Bounds on ground-state correlations in the Hubbard model on the triangular tube at n = 1

Spin-½ electrons move on an infinite one-dimensional lattice with sites A, B and C in each cell. Each cell's bonds, with the far end's cell offset in brackets, are of two types:
  α (legs): A–A(1), B–B(1), C–C(1)
  β (rungs): A–B, A–C, B–C
Each site has four bonds.

  H = −Σ_bonds t T_ij + Σ_sites U d_i,

with T_ij = Σ_σ (c†_iσ c_jσ + h.c.), n_i = n_i↑ + n_i↓ and d_i = n_i↑ n_i↓. Here t = 1 and U = 8. There is n = 1 electron per site, and e is the ground-state energy per site. What can be proved about ⟨d(A0)⟩ and ⟨T(A0,A1)⟩ and about other local means, in any ground state averaged over the translations and point symmetries of H? Sites are named by position, so B1 is site B of cell 1.

Bounds and proved ranges are rounded outwards (lower ends down, upper ends up), and a tiny safety margin can shift even round values. Percentages and ratios come from the printed numbers.

Averaging also over spin rotations changes none of the means bounded here. The state's expectation values (moments) have the given density, and obey four more kinds of constraint. Minimizing and maximizing a mean over all symmetric moments that do so is a semidefinite program, whose dual certifies the range.

Positivity: ⟨O†O⟩ ≥ 0 for every O on one bond, and for all linear combinations of the following. Operators are taken from windows: those of radius 0 to 3, counted in bonds, around the sites A0 B0 hold 2, 7, 13 and 19 sites. The largest supplies c_i; b_i. That of radius 1 supplies S_i; {n_i, n_i²}; c_i c_i; c†_i c_j; c_i c_j; ñ_i c_j; S_i c_j; c†_i c_j c_j; S_i S_j; S_i c_l. Here a pair i, j is a bond; l is two bonds from i; ñ_i = n_i − 1; b_iσ = (2n_i,−σ − 1)c_iσ; S is the spin. Adjoints and all spin components are included. Positivity is also imposed for all O on the sites A0 B0 C0, A0 B0 A1 and A0 A1 A2. These involve 704 moments and give e ≥ −0.579.

Energy: a ground state lies below every trial state. Uncorrelated sites, filled at random so as to minimize just the on-site terms, have energy 0. A Hartree–Fock state in a doubled cell (local spins up to 0.45, hardly any net spin) gives e ≤ −0.411. Matrix-product states of bond dimension 16, 40 and 100 give e ≤ −0.412, −0.461 and −0.473. So the moments' energy is held below −0.473.

Stationarity: ⟨[H, O]⟩ = 0 for every number-conserving O. A search among O of low degree gave eleven independent equations with no new moments, raising the bound to −0.577. Examples follow. We write P_ij = c†_i↑ c†_i↓ c_j↓ c_j↑ + h.c., X_ij = Σ_σ (c†_iσ c_jσ + h.c.) n_i,−σ, Y_ij = Σ_σ (c†_iσ c_jσ + h.c.)(n_i,−σ − n_j,−σ)², S_ij = ½ c†_i σ c_j + h.c. (σ being the Pauli matrices) and R_kij = c†_k↑ c†_k↓ (c_i↓ c_j↑ + c_j↓ c_i↑) + h.c.
O = Σ_σ n_i,−σ c†_iσ c_jσ − h.c., with i = A2, j = A1, gives after merging equivalent terms
  4⟨d(A1)⟩ − ⟨n(A1) n(A2)⟩ + 4⟨S(A1)·S(A2)⟩ + 2⟨P(A1,A2)⟩ + 4⟨Y(A1,A2)⟩ + 2⟨X(A1,B2)⟩ + ⟨X(A0,A2)⟩ − ⟨n(A2) T(A1,B2)⟩ + 4⟨S(A2)·S(A1,B2)⟩ + 2⟨R(A2,A1,B2)⟩ − 0.5⟨n(A2) T(A1,A3)⟩ + 2⟨S(A2)·S(A1,A3)⟩ + ⟨R(A2,A1,A3)⟩ = 0.
From the best trial state's unrounded means these terms are about 0.192, −0.974, −1.295, 0.052, 1.874, 0.046, 0.018, 0.058, −0.043, 0.077, 0.024, −0.109 and 0.051, with sum −0.029. Without stationarity, the moments found at the lowest and highest ⟨d(A0)⟩ make it −1.32 and 0.97.
O = Σ_σ n_i,−σ c†_iσ c_jσ − h.c., with i = B0, j = A0, gives after merging equivalent terms
  4⟨d(A0)⟩ − ⟨n(A0) n(B0)⟩ + 4⟨S(A0)·S(B0)⟩ + 2⟨P(A0,B0)⟩ + ⟨X(A0,B0)⟩ + 4⟨Y(A0,B0)⟩ + 2⟨X(A0,B1)⟩ − 0.5⟨n(A0) T(B0,C0)⟩ + 2⟨S(A0)·S(B0,C0)⟩ + ⟨R(A0,B0,C0)⟩ − ⟨n(B0) T(A0,B1)⟩ + 4⟨S(B0)·S(A0,B1)⟩ + 2⟨R(B0,A0,B1)⟩ = 0.
From the best trial state's unrounded means these terms are about 0.19244, −0.98266, −0.59620, 0.03292, 0.17754, 1.24364, 0.04574, −0.16419, −0.05932, 0.01750, 0.05838, −0.04344 and 0.07660, with sum −0.00105. Without stationarity, the moments found at the lowest and highest ⟨d(A0)⟩ make it −0.84 and 0.80.

Stability: the state is a ground state of H − μN for some chemical potential μ, so ⟨O†[H − μN, O]⟩ ≥ 0. This is imposed for linear combinations of one-site operators from the window of radius 1. Since μ is unknown, they have to conserve N. For Hermitian O it is the sum rule ⟨[O, [H, O]]⟩ ≥ 0:
  O = d(A0) gives 2⟨X(A0,B0)⟩ + 2⟨X(A0,A1)⟩ ≥ 0;
  O = n(A0) gives 2⟨T(A0,B0)⟩ + 2⟨T(A0,A1)⟩ ≥ 0.

The table has the proved ranges as constraints are added, and then as some are weakened again.
constraints | ⟨d(A0)⟩ | ⟨T(A0,A1)⟩ | seconds
single bonds and energy | 0.001 to 0.375 | −0.356 to 2.000 | 0.1
positivity and energy | 0.021 to 0.114 | 0.274 to 0.931 | 8
+ stationarity | 0.039 to 0.101 | 0.322 to 0.815 | 7
+ stability | 0.039 to 0.101 | 0.322 to 0.815 | 7
all four, with the mean-field ceiling −0.411 | 0.031 to 0.117 | 0.223 to 0.861 | 7
no energy ceiling | 0.000 to 0.501 | −0.001 to 1.067 | 5
no energy ceiling and no stability | 0.000 to 0.501 | −1.056 to 1.067 | 6
For ⟨d(A0)⟩, stationarity narrows the range by 33%. With no ceiling it is 8.1 times as wide. For ⟨T(A0,A1)⟩, stationarity narrows the range by 25%. With no ceiling it is 2.2 times as wide, and there stability cuts 50% of the range.

With all constraints, the proved ranges are these, beside uncertified values.
mean | bonds apart | proved range | best trial state | mean field
⟨d(A0)⟩ | 0 | 0.039 to 0.101 | 0.048 | 0.046
⟨T(A0,A1)⟩ | 1 | 0.322 to 0.815 | 0.513 | 0.447
⟨T(A0,B0)⟩ | 1 | 0.147 to 0.668 | 0.345 | 0.328
⟨T(A0,B1)⟩ | 2 | −0.211 to 0.075 | −0.020 | −0.013
⟨T(A0,A2)⟩ | 2 | −0.309 to 0.383 | 0.002 | 0.000
⟨S(A0)·S(B0)⟩ | 1 | −0.240 to 0.111 | −0.149 | −0.111
⟨S(A0)·S(A1)⟩ | 1 | −0.446 to 0.055 | −0.324 | −0.223
⟨S(A0)·S(A2)⟩ | 2 | −0.544 to 0.223 | 0.137 | 0.205
⟨S(A0)·S(B1)⟩ | 2 | −0.208 to 0.159 | 0.085 | 0.102
⟨n(A0) n(B0)⟩ | 1 | 0.939 to 1.029 | 0.983 | 0.982
⟨n(A0) n(A1)⟩ | 1 | 0.915 to 1.023 | 0.974 | 0.975
⟨n(A0) n(B1)⟩ | 2 | 0.931 to 1.058 | 0.998 | 0.999
⟨n(A0) n(A2)⟩ | 2 | 0.870 to 1.120 | 0.999 | 1.000
⟨P(A0,B0)⟩ | 1 | −0.014 to 0.059 | 0.016 | 0.018
⟨P(A0,A1)⟩ | 1 | −0.011 to 0.071 | 0.026 | 0.025

The sign of the spin correlation is left open for ⟨S(A0)·S(B0)⟩, ⟨S(A0)·S(A1)⟩, ⟨S(A0)·S(A2)⟩ and ⟨S(A0)·S(B1)⟩. The ranges exclude none of the mean-field values. The energy itself is known to 22% of the 0.473 gained over the uncorrelated sites: −0.577 ≤ e ≤ −0.473.